Weighted cluster bounds for the spinless t–V model on a chain with triangles, four-rings, hexagons and four sites per cell at n = 1/2

Spinless fermions move on an infinite one-dimensional lattice with sites A, B, C and D in each cell. Each cell's bonds, with the far end's cell offset in brackets, are of five types:
  α: A–C
  β: B–C, C–D
  γ: B–D
  δ: A–A(1)
  ζ: B–B(1), D–D(1)
Coordination numbers are 3 for A and C, and 4 for B and D.

  H = Σ_bonds [−t T_ij + V q_i q_j],

with T_ij = c†_i c_j + h.c. and q_i = n_i − ½. Here t = 1 and V = 2. There are n = 1/2 fermions per site, or 2 per cell, and e is the ground-state energy per site. How well do clusters of 2 to 14 sites bound e from below?

Bounds are rounded outwards (lower ones down, upper ones up). Unless stated otherwise, gaps and percentages come from the printed numbers.

Single bonds. First write H as a sum of two-site operators h.
  α, 1 per cell (1 = A, 2 = C): h = −T_12 + 2 q_1 q_2. With N = 0 to 2 fermions the lowest levels are 0.5, −1.5 and 0.5.
  β, 2 per cell (1 = B, 2 = C): the same h as α.
  γ, 1 per cell (1 = B, 2 = D): the same h as α.
  δ, 1 per cell (1 = A, 2 = A): the same h as α.
  ζ, 2 per cell (1 = B, 2 = B): the same h as α.
The minima add, so e ≥ [−1.5 + 2 × (−1.5) − 1.5 − 1.5 + 2 × (−1.5)]/4 = −2.6250.

Upper bounds come from trial states. Uncorrelated sites, filled at random, have energy 0. A Hartree–Fock state in a doubled cell (densities that differ by up to 0.60 on equivalent sites) gives e ≤ −1.0360. Matrix-product states of bond dimension 16, 40 and 100 give e ≤ −1.0636, −1.0746 and −1.0764. A gap is the distance from a lower bound to −1.0764, relative to the energy 1.0764 gained over the uncorrelated sites.

Anderson's clusters. Averaging a ground state over the lattice's symmetries keeps its energy and gives equivalent terms equal means. The equivalent sites are B ~ D. So if a cluster operator h has the same total coefficient, for each type of term, as one cell of H − μ Σ q_i, then 4e = ⟨h⟩, which is at least the lowest level λ of h over all sectors of particle number. Each bound has its own best μ, and a cluster's means refer to a mixture of the lowest states of h with the right density. Several clusters (I, II, …) may share h, and then their λ add. In equal sharing, each of them counts once for every symmetric copy that it has per cell. The table gives the lower bound on e when each total is shared equally, and when the shares are optimized. Sites are named by position, so B1 is site B of cell 1.
row | sites | shape | bonds | largest sector | equal weights | optimized | gap | seconds
(a) | B0 C0 D0; A0 C0 A1; B0 C0 B1 | triangle; path; path | 2β 1γ; 1α 1δ; 1β 1ζ | 3 | −1.7637 | −1.6890 | 57% | <0.1
(b) | A0 B0 C0 D0; B0 C0 D0 B1; A0 B0 C0 A1 | triangle, one dangling site; triangle, one dangling site; path | 1α 2β 1γ; 2β 1γ 1ζ; 1α 1β 1δ | 6 | −1.7871 | −1.4931 | 39% | 0.1
(c) | A0 B0 C0 D0; A0 A1 C1 A2; B0 C0 D0 B1 | triangle, one dangling site; star; triangle, one dangling site | 1α 2β 1γ; 1α 2δ; 2β 1γ 1ζ | 6 | −1.6669 | −1.4213 | 32% | <0.1
(d) | A0 B0 C0 D0 A1; B0 C0 D0 B1 D1 | triangle, two dangling sites; triangle, 4-ring | 1α 2β 1γ 1δ; 2β 2γ 2ζ | 10 | −1.5474 | −1.4559 | 35% | <0.1
(e) | A0 B0 C0 D0 B1; A0 B0 C0 D0 A1 | triangle, two dangling sites; triangle, two dangling sites | 1α 2β 1γ 1ζ; 1α 2β 1γ 1δ | 10 | −1.7048 | −1.4888 | 38% | <0.1
(f) | A0 B0 C0 D0 A1 B1 | triangle, three dangling sites | 1α 2β 1γ 1δ 1ζ | 20 | −1.6094 | −1.4592 | 36% | <0.1
(g) | A0 B0 C0 D0 A1 B1 D1 | triangle, 4-ring, two dangling sites | 1α 2β 2γ 1δ 2ζ | 35 | −1.4133 | −1.4113 | 31% | <0.1
(h) | A0 B0 A1 B1 C1 D1 B2 | triangle, four dangling sites | 1α 2β 1γ 1δ 2ζ | 35 | −1.3806 | −1.2855 | 19% | 0.1
(i) | A0 B0 C0 D0 A1 B1 C1 D1 | two triangles, 4-ring, two 6-rings | 2α 4β 2γ 1δ 2ζ | 70 | −1.4111 | −1.4111 | 31% | <0.1
(j) | A0 B0 A1 B1 C1 D1 A2 B2 | triangle, five dangling sites | 1α 2β 1γ 2δ 2ζ | 70 | −1.2838 | −1.1994 | 11% | 0.1
(k) | A0 B0 C0 D0 A1 B1 C1 D1 A2 | two triangles, 4-ring, two 6-rings, one dangling site | 2α 4β 2γ 2δ 2ζ | 126 | −1.3313 | −1.3183 | 22% | 0.2
(l) | A0 B0 C0 D0 A1 B1 C1 D1 B2 | two triangles, 4-ring, two 6-rings, one dangling site | 2α 4β 2γ 1δ 3ζ | 126 | −1.3034 | −1.2532 | 16% | 0.4
(m) | A0 B0 C0 D0 A1 B1 C1 D1 B2 D2 | two triangles, two 4-rings, two 6-rings | 2α 4β 3γ 1δ 4ζ | 252 | −1.3180 | −1.2412 | 15% | 0.5
(n) | A0 B0 C0 D0 A1 B1 C1 D1 A2 B2 C2 D2 | three triangles, two 4-rings, four 6-rings | 3α 6β 3γ 2δ 4ζ | 924 | −1.2109 | −1.1562 | 7.4% | 1
(o) | A0 B0 C0 D0 A1 B1 C1 D1 A2 B2 C2 D2 B3 D3 | three triangles, three 4-rings, four 6-rings | 3α 6β 4γ 2δ 6ζ | 3432 | −1.1865 | −1.1349 | 5.4% | 6
With equal weights (b), (e), (f), (i), (k), (l) and (m) each lose to some smaller cluster. Optimized, (n) with 12 sites beats every equal-weight row. At equal size, optimized (h) beats (g) and (j) beats (i) despite having fewer bonds.

Number the sites as listed, from 1. Row (a) has bonds β 12 23, γ 13 in I, α 12, δ 13 in II and β 12, ζ 13 in III. Its optimized weights, at μ = 0.3, round to
  h on I = −1.04(T_12 + T_23)/2 − T_13 + 3.87(q_1 q_2 + q_2 q_3)/2 + 2 q_1 q_3 − 2.05(q_1 + q_3)/2 − 0.26 q_2.
  h on II = −T_12 − T_13 + 2 q_1 q_2 + 2 q_1 q_3 − 0.2 q_1 − 0.1 q_3.
  h on III = −0.96 T_12 − 2 T_13 + 0.13 q_1 q_2 + 4 q_1 q_3 + 0.75 q_1 + 0.7 q_3 − 0.04 q_2.
With 0, 1, 2, … fermions the lowest levels are about 2.62, −1.633, −1.633, 0.31 on I; 1.15, −2.002, −2.002, 0.85 on II; 0.33, −3.123, −3.121, 1.74 on III. The proved minima give e ≥ [−1.6326 − 2.0022 − 3.1231]/4 ≥ −1.6895. A separate certificate, not shown, has less rounded coefficients, and its own minima over all particle numbers give −1.6890.

Row (d) has bonds α 13, β 23 34, γ 24, δ 15 in I and β 12 23, γ 13 45, ζ 14 35 in II. Its optimized weights, at μ = −0.28, round to
  h on I = −T_13 − 0.04(T_23 + T_34)/2 + 0.01 T_24 − T_15 + 2 q_1 q_3 + 1.09(q_2 q_3 + q_3 q_4)/2 + 0.4 q_2 q_4 + 2 q_1 q_5 + 0.25 q_1 + 0.03 q_5 + 0.02(q_2 + q_4)/2 + 0.13 q_3.
  h on II = −1.96(T_12 + T_23)/2 − 0.56 T_13 − 0.45 T_45 − 2(T_14 + T_35)/2 + 2.91(q_1 q_2 + q_2 q_3)/2 + 1.25 q_1 q_3 + 0.35 q_4 q_5 + 4(q_1 q_4 + q_3 q_5)/2 + 0.18(q_1 + q_3)/2 + 0.36(q_4 + q_5)/2 + 0.15 q_2.
The levels are about 1.16, −1.77, −2.124, −2.120, −1.72, 1.59 on I; 1.78, −2.17, −3.703, −3.702, −1.10, 2.47 on II. The proved minima give e ≥ [−2.1244 − 3.7032]/4 = −1.4569. A separate certificate with less rounded coefficients gives −1.4559.

Row (j) has bonds α 35, β 45 56, γ 46, δ 13 37, ζ 24 48. In its certificate, at μ = 0.14, h is the sum over rows of the coefficient times the average of the operators.
operators | equal share | mean at equal shares (uncertified) | optimized coefficient, rounded
T_ij on β bonds, total −2:
  T_45 | 1/2 | 0.27 | −1.65
  T_56 | 1/2 | 0.78 | −0.35
q_i q_j on β bonds, total 4:
  q_4 q_5 | 1/2 | −0.002 | 2.58
  q_5 q_6 | 1/2 | −0.18 | 1.42
q_i on A, total −0.14:
  q_1, q_7 | 2/3 | −0.36 | −0.11
  q_3 | 1/3 | 0.19 | −0.03
q_i on B and D, total −0.28:
  q_2, q_8 | 1/2 | 0.34 | 0.07
  q_4 | 1/4 | −0.16 | −0.21
  q_6 | 1/4 | 0.09 | −0.14
The terms that leave no choice add −T_35 − T_46 − (T_13 + T_37)/2 − 2(T_24 + T_48)/2 + 2 q_3 q_5 + 2 q_4 q_6 + 2(q_1 q_3 + q_3 q_7)/2 + 4(q_2 q_4 + q_4 q_8)/2 − 0.14 q_5.
The levels are about 3.78, −2.41, −4.749, −4.798, −4.796, −4.798, −4.798, −2.49, 3.22. The proved minimum gives e ≥ −4.7983/4 ≥ −1.1996. A separate certificate with less rounded coefficients gives −1.1994. Equal weights let ⟨q_3⟩ exceed ⟨q_1⟩ by 0.55, and the optimum brings both to about 0.01.

Reweighting (j) gains 0.0844, or 41% of its gap at equal weights. By the unrounded bounds of separate runs, reweighting only T_ij gives 77% of that gain, only q_i q_j gives 62% and only q_i gives 18%. Reweighting all but T_ij gives 74%, all but q_i q_j gives 95% and all but q_i gives 86%.

The gap 0.1230 of (j) splits among the terms of H by the difference of their uncertified means:
term | coefficient per site | mean in the bound | in the best trial state | part of the gap
T_ij on α bonds | −0.25 | 0.5610 | 0.5943 | −0.0083
T_ij on β bonds | −0.5 | 0.4622 | 0.4334 | 0.0144
T_ij on γ bonds | −0.25 | 0.3443 | 0.2087 | 0.0339
T_ij on δ bonds | −0.25 | 0.4626 | 0.4269 | 0.0089
T_ij on ζ bonds | −0.5 | 0.5258 | 0.4473 | 0.0393
q_i q_j on α bonds | 0.5 | −0.1445 | −0.1370 | 0.0038
q_i q_j on β bonds | 1 | −0.0902 | −0.0740 | 0.0162
q_i q_j on γ bonds | 0.5 | −0.0329 | −0.0524 | −0.0098
q_i q_j on δ bonds | 0.5 | −0.1333 | −0.0984 | 0.0175
q_i q_j on ζ bonds | 1 | −0.1179 | −0.1107 | 0.0072
These approximate parts add up to 0.1231.

Result: −1.1349 ≤ e ≤ −1.0764, a gap of 5.4%. The lower bound comes from row (o), by a separate certificate that is not shown. The best mean-field energy found, −1.0360, is too high by 0.0404 to 0.0989.